Density-matrix bounds for thioacrolein (H₂CCHCHS) as it twists about C1–C2, (6e, 6o)

The model geometry is planar Cs, with these bond lengths in Å: C1–C2 1.35; C2–C3 1.45; C3–S 1.63; C1–H1 1.09; C1–H2 1.09; C2–H3 1.09; C3–H4 1.10. Angles: C3–C2–C1 122°, S–C3–C2 125°, H3–C2–C1 121°, H1–C1–C2 122°, H2–C1–C2 121°, H4–C3–C2 115°. Dihedrals: S–C3–C2–C1 180°, C3–C2–C1–H1 180°. From there the two halves turn rigidly about C1–C2, until the dihedral H1–C1–C2–C3 is θ = 180°, 160°, 140°, 125°, 110°, 100° and 90°. At each point H is the Coulomb Hamiltonian of 6 electrons in the 6 natural orbitals of a singlet CASSCF/6-31G solution, with 16 inner orbitals kept full. This finite model is defined by its integrals in double precision, and its lower bounds say nothing about the continuum.

Orbitals at 180° (main atomic weights):
1: σ(C1–C2, C2–H3); C1 2p 28%, C2 2s 28%, C2 2p 21%
2: σ(C1–C2, C2–H3); C2 2p 52%, H3 1s 29%
3: π(C1–C2); C2 2p 48%, C1 2p 47%
4: π*(C1–C2); C1 2p 53%, C2 2p 44%
5: σ*(C1–C2, C2–H3); H3 1s 39%, C2 2s 33%
6: σ*(C1–C2, C2–H3); C2 2p 41%, C1 2p 19%, C1 2s 17%

E(θ) is H's lowest singlet eigenvalue, in millihartree (mEh) from −513.323 hartree. The correlation energy will mean its depth below the restricted Hartree–Fock solution of H that is reached from Φ, the closed-shell determinant of these orbitals with most weight in that state. How do the lower bounds hold up along this path, and do MP2 or coupled cluster fall below them?

Energy bounds are rounded outwards (lower ones down, upper ones up), and MP2, CCSD and CCSD(T) energies towards E. The bounds' gaps, and the percentages that follow, come from the printed numbers.

⟨H⟩ is linear in the one- and two-electron density matrices (the moments), so its minimum under conditions that every state obeys is a lower bound, here certified in interval arithmetic. The minimizing moments are called the optimum. With annihilators a, occupations n = a†a and their total N, ⟨B†B⟩ ≥ 0 for any linear combination B of monomials aa (D), a†a† (Q) or a†a (G). For aaa (T1) or a†aa (T2), the three-electron terms cancel in ⟨B†B + BB†⟩ ≥ 0. The moments are spin-invariant, and obey the sum rules ⟨X(N − 6)⟩ = ⟨XS_z⟩ = 0 for X = 1 or a†a.

Full CI gives the trial state Ψ, which is numerically exact, so the gaps below are the lower bounds' own slack.
θ | natural occupations | weight of Φ | correlation energy | E ≤
180° | 1.98 1.98 1.92 0.08 0.02 0.02 | 0.94 | 76.7 | −76.527
160° | 1.98 1.98 1.92 0.08 0.02 0.02 | 0.94 | 77.3 | −68.760
140° | 1.98 1.98 1.90 0.10 0.02 0.02 | 0.93 | 79.1 | −45.938
125° | 1.98 1.98 1.87 0.13 0.02 0.02 | 0.92 | 81.9 | −20.001
110° | 1.98 1.98 1.77 0.23 0.02 0.02 | 0.87 | 87.9 | 10.919
100° | 1.99 1.98 1.51 0.49 0.02 0.01 | 0.74 | 98.8 | 29.658
90° | 1.99 1.98 1.00 1.00 0.02 0.01 | 0.48 | 129 | 37.715

Lower bounds, with each gap as a share of the correlation energy:
θ | DQ | DQG | DQG+T1 | DQG+T1+T2
180° | −270.6 (253%) | −81.51 (6.5%) | −77.549 (1.3%) | −76.671 (0.19%)
160° | −261.4 (249%) | −73.82 (6.5%) | −69.787 (1.3%) | −68.903 (0.18%)
140° | −233.3 (237%) | −51.24 (6.7%) | −46.976 (1.3%) | −46.075 (0.17%)
125° | −198.9 (218%) | −25.68 (6.9%) | −21.053 (1.3%) | −20.128 (0.16%)
110° | −152.5 (186%) | 4.57 (7.2%) | 9.824 (1.2%) | 10.815 (0.12%)
100° | −116.7 (148%) | 22.93 (6.8%) | 28.518 (1.2%) | 29.574 (0.085%)
90° | −98.8 (106%) | 30.89 (5.3%) | 36.683 (0.80%) | 37.671 (0.034%)
mean seconds | 0.06 | 0.1 | 0.2 | 1.4

Next is the DQG optimum, uncertified. An eigenvalue is the least value of a condition's mean square over B with coefficients of norm 1 (– if above −10⁻⁵).
θ | DQG gap | largest difference from Ψ's occupations | T1 eigenvalue | T2 eigenvalue | gap closed by T1
180° | 4.983 | 0.0075 | −0.0036 | −0.0055 | 79%
160° | 5.06 | 0.0079 | −0.0036 | −0.0055 | 80%
140° | 5.302 | 0.0092 | −0.0037 | −0.0058 | 80%
125° | 5.679 | 0.011 | −0.0039 | −0.0064 | 81%
110° | 6.349 | 0.014 | −0.0043 | −0.0068 | 83%
100° | 6.728 | 0.0096 | −0.0050 | −0.0077 | 83%
90° | 6.825 | 0.0037 | −0.0052 | −0.0089 | 85%

At 180°, Ψ has the leading weights |222000⟩ 0.944, |220200⟩ 0.032, |211101⟩ 0.0046 (digits are occupations of that point's natural orbitals, in order). The DQG optimum violates T1, for example on orbitals 1, 2 [σ(C1–C2, C2–H3)] and 5, 6 [σ*(C1–C2, C2–H3)]. Take B₁ = a₆↑a₁↓a₁↑ and B₂ = a₅↑a₂↑a₁↓ (braces are anticommutators).
rounded mean of | Ψ | DQG
{B₁†, B₁} = n₁↑n₁↓n₆↑ + (1−n₁↑)(1−n₁↓)(1−n₆↑) = 1 − n₁↑ − n₁↓ − n₆↑ + n₁↑n₁↓ + n₁↑n₆↑ + n₁↓n₆↑ | 0.0071 | 0.0089
{B₂†, B₂} = n₁↓n₂↑n₅↑ + (1−n₁↓)(1−n₂↑)(1−n₅↑) | 0.0042 | 0.0019
{B₁†, B₂} = −[n₁↓ + (1−n₁↓)]a†₁↑a†₆↑a₅↑a₂↑ = −a†₁↑a†₆↑a₅↑a₂↑ | −0.0051 | −0.0054
In the last column the cross term's size exceeds the Cauchy–Schwarz limit √(0.0089×0.0019) = 0.0041. For B = B₁ + 2B₂, ⟨B†B + BB†⟩ = 0.0089 + 4×0.0019 − 4×0.0054 = −0.0051, against 0.0035 in Ψ. Alone, this 2×2 block gives E ≥ −81.34, closing 3.4% of the gap.

That optimum also violates T2, for example on orbitals 1, 2 [σ(C1–C2, C2–H3)], 4 [π*(C1–C2)] and 5, 6 [σ*(C1–C2, C2–H3)]. Take B₁ = a†₄↓a₆↑a₁↑ and B₂ = a†₄↓a₅↑a₂↑.
rounded mean of | Ψ | DQG
{B₁†, B₁} = n₁↑(1−n₄↓)n₆↑ + (1−n₁↑)n₄↓(1−n₆↑) = n₄↓ − n₁↑n₄↓ + n₁↑n₆↑ − n₄↓n₆↑ | 0.0058 | 0.0078
{B₂†, B₂} = n₂↑(1−n₄↓)n₅↑ + (1−n₂↑)n₄↓(1−n₅↑) | 0.0053 | 0.0026
{B₁†, B₂} = [(1−n₄↓) + n₄↓]a†₁↑a†₆↑a₅↑a₂↑ = a†₁↑a†₆↑a₅↑a₂↑ | 0.0051 | 0.0054
In the last column the cross term's size exceeds the Cauchy–Schwarz limit √(0.0078×0.0026) = 0.0045. For B = B₁ − 2B₂, ⟨B†B + BB†⟩ = 0.0078 + 4×0.0026 − 4×0.0054 = −0.0034, against 0.0066 in Ψ. Alone, this 2×2 block gives E ≥ −81.47, closing 0.8% of the gap.

At 90°, where the DQG gap is largest in mEh, Ψ has the leading weights |222000⟩ 0.481, |220200⟩ 0.481, |221100⟩ 0.017. The DQG optimum violates T1, for example on orbitals 1 [σ(C1–C2)], 3, 4 [nonbonding] and 6 [σ*(C1–C2)]. Take B₁ = a₃↓a₃↑a₁↑ and B₂ = a₆↓a₄↑a₃↑.
rounded mean of | Ψ | DQG
{B₁†, B₁} = n₁↑n₃↑n₃↓ + (1−n₁↑)(1−n₃↑)(1−n₃↓) = 1 − n₁↑ − n₃↑ − n₃↓ + n₁↑n₃↑ + n₁↑n₃↓ + n₃↑n₃↓ | 0.4880 | 0.4909
{B₂†, B₂} = n₃↑n₄↑n₆↓ + (1−n₃↑)(1−n₄↑)(1−n₆↓) | 0.0036 | 0.0002
{B₁†, B₂} = −[n₃↑ + (1−n₃↑)]a†₁↑a†₃↓a₆↓a₄↑ = −a†₁↑a†₃↓a₆↓a₄↑ | −0.0243 | −0.0278
In the last column the cross term's size exceeds the Cauchy–Schwarz limit √(0.4909×0.0002) = 0.0099. For B = B₁ + 12B₂, ⟨B†B + BB†⟩ = 0.4909 + 144×0.0002 − 24×0.0278 = −0.1475, against 0.4232 in Ψ. Alone, this 2×2 block gives E ≥ 31.01, closing 1.8% of the gap.

That optimum also violates T2, for example on orbitals 2 [σ(C2–H3)], 3, 4 [nonbonding] and 5 [σ*(C2–H3)]. Take B₁ = a†₅↓a₃↓a₃↑ and B₂ = a†₂↑a₄↑a₃↑.
rounded mean of | Ψ | DQG
{B₁†, B₁} = n₃↑n₃↓(1−n₅↓) + (1−n₃↑)(1−n₃↓)n₅↓ = n₅↓ + n₃↑n₃↓ − n₃↑n₅↓ − n₃↓n₅↓ | 0.4882 | 0.4908
{B₂†, B₂} = (1−n₂↑)n₃↑n₄↑ + n₂↑(1−n₃↑)(1−n₄↑) | 0.0036 | 0.0004
{B₁†, B₂} = [n₃↑ + (1−n₃↑)]a†₂↑a†₃↓a₅↓a₄↑ = a†₂↑a†₃↓a₅↓a₄↑ | −0.0221 | −0.0296
In the last column the cross term's size exceeds the Cauchy–Schwarz limit √(0.4908×0.0004) = 0.0140. For B = B₁ + 11B₂, ⟨B†B + BB†⟩ = 0.4908 + 121×0.0004 − 22×0.0296 = −0.1120, against 0.4376 in Ψ. Alone, this 2×2 block gives E ≥ 30.99, closing 1.5% of the gap.

MP2, CCSD (iterated from the CISD amplitudes) and CCSD(T) are floating-point values for the same H, on the restricted Hartree–Fock solution that Φ relaxes to. A value below a lower bound is marked with the first rung that shows it. Unmarked values lie above E.
θ | HOMO–LUMO gap (hartree) | MP2 | CCSD | CCSD(T)
180° | 0.62 | −58.4 | −76.22 | −76.30
160° | 0.61 | −50.1 | −68.44 | −68.53
140° | 0.56 | −25.6 | −45.60 | −45.69
125° | 0.50 | 3.4 | −19.62 | −19.74
110° | 0.41 | 42.3 | 11.39 | 11.16
100° | 0.33 | 75.3 | 30.25 | 29.538 < DQG+T1+T2
90° | 0.27 | 114.3 | 37.98 | 33.7 < DQG+T1
CCSD(T) is below this H's exact energy at 100° and 90°, at 90° by at least 37.671 − 33.7 = 3.971 mEh (3.1% of the correlation energy).

One point's lower bound and another's upper bound enclose E(90°) − E(180°), which the trial energies put at 114.242.
conditions | at least | at most | width over that
DQG | 30.89 − (−76.527) = 107.417 | 37.715 − (−81.51) = 119.225 | 10%
DQG+T1 | 36.683 − (−76.527) = 113.21 | 37.715 − (−77.549) = 115.264 | 1.8%
DQG+T1+T2 | 37.671 − (−76.527) = 114.198 | 37.715 − (−76.671) = 114.386 | 0.16%
DQG proves that 180° is the lowest of these points in this orbital space, whereas DQ cannot rule out 160°, 140°, 125°, 110°, 100° or 90°.